When does the well (1 + 5r)/(1 + r)⁸ first bind in the s wave? Pointwise and averaged bounds

Take H = −∇² − g v(r) (ħ = 1, mass ½) in the continuum in three dimensions, with v(r) = (1 + 5r)/(1 + r)⁸. Bound states with ℓ = 0 appear at g = g₁, g₂, …. Write the radial function at zero energy as f/r, and bound g₁ by iterating from f₀ = 1. Compare the start 1 − 1/(1 + r)³, and the case of v multiplied by 1/(1 + r)².

Bounds are rounded outwards (lower ones down, upper ones up), and Temple's parameter ρ is rounded down. Errors and gaps come from the printed numbers.

Let h = Gf be the bounded solution of −h″ = v f with h(0) = 0. G has a positive kernel and eigenvalues 1/gⱼ, so g₁ lies between the extremes of f/Gf for any positive f (Collatz–Wielandt). Put fₙ₊₁ = Gfₙ and y = 1 + r.

v f₀ = 5/y⁷ − 4/y⁸
f₁ = 1/14 − 1/(6y⁵) + 2/(21y⁶)
f₀/f₁ has its minimum 1/(1/14) = 14 at r = ∞, and diverges at r = 0. Indeed f₀ − 14f₁ = z⁵(7 − 4z)/3 ≥ 0, with z = 1/y.
v f₁ = 5/(14y⁷) − 2/(7y⁸) − 5/(6y¹²) + 8/(7y¹³) − 8/(21y¹⁴)
f₂ = 236/63063 − 1/(84y⁵) + 1/(147y⁶) + 1/(132y¹⁰) − 2/(231y¹¹) + 2/(819y¹²)
f₁/f₂ has its minimum (1/14)/(236/63063) = 9009/472 ≈ 19.087 at r = ∞, and has its maximum, from the slopes, (11/42)/(249/28028) = 22022/747 ≈ 29.481 at r = 0. Indeed f₁ − (9009/472)f₂ = z⁵(1 − z)(343 + 147z + 147z² + 147z³ + 147z⁴ − 672z⁵ + 264z⁶)/5664 ≥ 0, with z = 1/y. Then f₃ and f₄ are found in the same way, but not written out.

G is symmetric, so aᵢ₊ⱼ = ∫₀^∞ v fᵢ fⱼ dr depends only on i + j, and each aₖ/aₖ₊₁ is a Rayleigh quotient above g₁.
a₀ = 5/6 − 4/7 = 11/42 ≈ 0.2619048
a₁ = 5/84 − 2/49 − 5/66 + 2/21 − 8/273 = 249/28028 ≈ 0.008883973, a₀/a₁ = 22022/747 ≈ 29.48059
a₂ ≈ 0.00040509423, a₁/a₂ = 42919632/1957063 ≈ 21.93063
a₃ ≈ 0.000019111890, a₂/a₃ ≈ 21.19593
a₄ ≈ 9.0703999×10⁻⁷, a₃/a₄ ≈ 21.07061

Temple's inequality needs a number ρ ≤ g₂. Here Tr G = ∫ r v dr = 1/14 ≈ 0.071429, so g₁ ≤ a₁/a₂ ≤ 21.94 gives g₂ ≥ 1/(1/14 − 1/21.94) ≥ 38.6. With ρ = 38.6, g₁ ≥ (ρaₖ₊₁ − aₖ)/(ρaₖ₊₂ − aₖ₊₁) if the numerator is positive, and k = 0 gives about 0.0810166/0.00675266. The row for fₙ gives the extremes of fₙ₋₁/fₙ, and then Temple's lower and Rayleigh's upper bound from the unrounded moments up to a₂ₙ, each pair with its relative gap.

iterate | least ratio | greatest | gap/g₁ | Temple | Rayleigh | gap/g₁
f₁ | 14.0 | none | open | 11.9 | 21.94 | 48%
f₂ | 19.0 | 29.5 | 50% | 20.91 | 21.071 | 0.77%
f₃ | 20.56 | 21.94 | 6.6% | 21.0355 | 21.0415 | 0.029%
f₄ | 20.93 | 21.20 | 1.3% | 21.03999 | 21.040247 | 0.0012%

A validated node count gives 21.0401924 < g₁ < 21.0401925, and g₂ ≈ 101.5. Measured from the middle of that interval, the last step divided the least ratio's error by 4.4 and Rayleigh's by 24. Knowing g₂ ≥ 101 would raise Temple's bound at f₂ to 21.0375, and cut its error from 0.62% to 0.013%.

Starting instead from f₀ = 1 − 1/(1 + r)³:
v f₀ = 5/y⁷ − 4/y⁸ − 5/y¹⁰ + 4/y¹¹
f₁ = 13/280 − 1/(6y⁵) + 2/(21y⁶) + 5/(72y⁸) − 2/(45y⁹)
f₀/f₁ has an interior minimum just above 20.28 at r ≈ 0.72, and has its maximum, from the slopes, 3/(67/630) = 1890/67 ≈ 28.209 at r = 0.
v f₁ = 13/(56y⁷) − 13/(70y⁸) − 5/(6y¹²) + 8/(7y¹³) − 8/(21y¹⁴) + 25/(72y¹⁵) − 1/(2y¹⁶) + 8/(45y¹⁷)
f₂ = 42079/18918900 − 13/(1680y⁵) + 13/(2940y⁶) + 1/(132y¹⁰) − 2/(231y¹¹) + 2/(819y¹²) − 25/(13104y¹³) + 1/(420y¹⁴) − 1/(1350y¹⁵)
f₁/f₂ has an interior minimum just above 20.86 at r ≈ 1.3, and has its maximum, from the slopes, (67/630)/(310/63063) = 67067/3100 ≈ 21.635 at r = 0.
a₀ = 5/6 − 4/7 − 10/9 + 4/5 + 5/12 − 4/13 = 979/16380 ≈ 0.05976801
a₁ ≈ 0.002832570, a₀/a₁ = 121743545/5769761 ≈ 21.10028
a₂ ≈ 0.0001345638, a₁/a₂ ≈ 21.05001
So a₁/a₂ gives g₁ ≤ 21.0501, an error of 0.047% instead of 4.3%, and f₁/f₂ lies between 20.86 and 21.64, a gap of 3.7% instead of 50%.

For v multiplied by 1/(1 + r)², from f₀ = 1:
v f₀ = 5/y⁹ − 4/y¹⁰
f₁ = 17/504 − 5/(56y⁷) + 1/(18y⁸)
f₀/f₁ has its minimum 1/(17/504) = 504/17 ≈ 29.647 at r = ∞, and diverges at r = 0. Indeed f₀ − (504/17)f₁ = z⁷(45 − 28z)/17 ≥ 0, with z = 1/y.
v f₁ = 85/(504y⁹) − 17/(126y¹⁰) − 25/(56y¹⁶) + 40/(63y¹⁷) − 2/(9y¹⁸)
f₂ = 3629/4318272 − 85/(28224y⁷) + 17/(9072y⁸) + 5/(2352y¹⁴) − 1/(378y¹⁵) + 1/(1224y¹⁶)
f₁/f₂ has its minimum (17/504)/(3629/4318272) = 145656/3629 ≈ 40.137 at r = ∞, and has its maximum, from the slopes, (13/72)/(259/88128) = 15912/259 ≈ 61.436 at r = 0. Indeed f₁ − (145656/3629)f₂ = z⁷(1 − z)(4815 + 1819z + 1819z² + 1819z³ + 1819z⁴ + 1819z⁵ + 1819z⁶ − 11186z⁷ + 4998z⁸)/152418 ≥ 0, with z = 1/y.
a₀ = 5/8 − 4/9 = 13/72 ≈ 0.1805556
a₁ = 85/4032 − 17/1134 − 5/168 + 5/126 − 2/153 = 259/88128 ≈ 0.002938907, a₀/a₁ = 15912/259 ≈ 61.43629
a₂ = 6587/102643200 ≈ 0.00006417376, a₁/a₂ = 732600/15997 ≈ 45.79609
a₃ ≈ 1.44833265×10⁻⁶, a₂/a₃ ≈ 44.30872
a₄ ≈ 3.28708481×10⁻⁸, a₃/a₄ ≈ 44.06131
Tr G = 17/504 ≈ 0.033730 and g₁ ≤ a₁/a₂ ≤ 45.8 allow ρ = 84. Temple's quotient at f₂ is about 0.0000574862/(1.31282×10⁻⁶), so the moments give 43.78 ≤ g₁ ≤ 44.062, while f₁/f₂ lies between 40.1 and 61.5. These gaps are 0.64% and 49% of the node count's g₁ ≈ 44.00.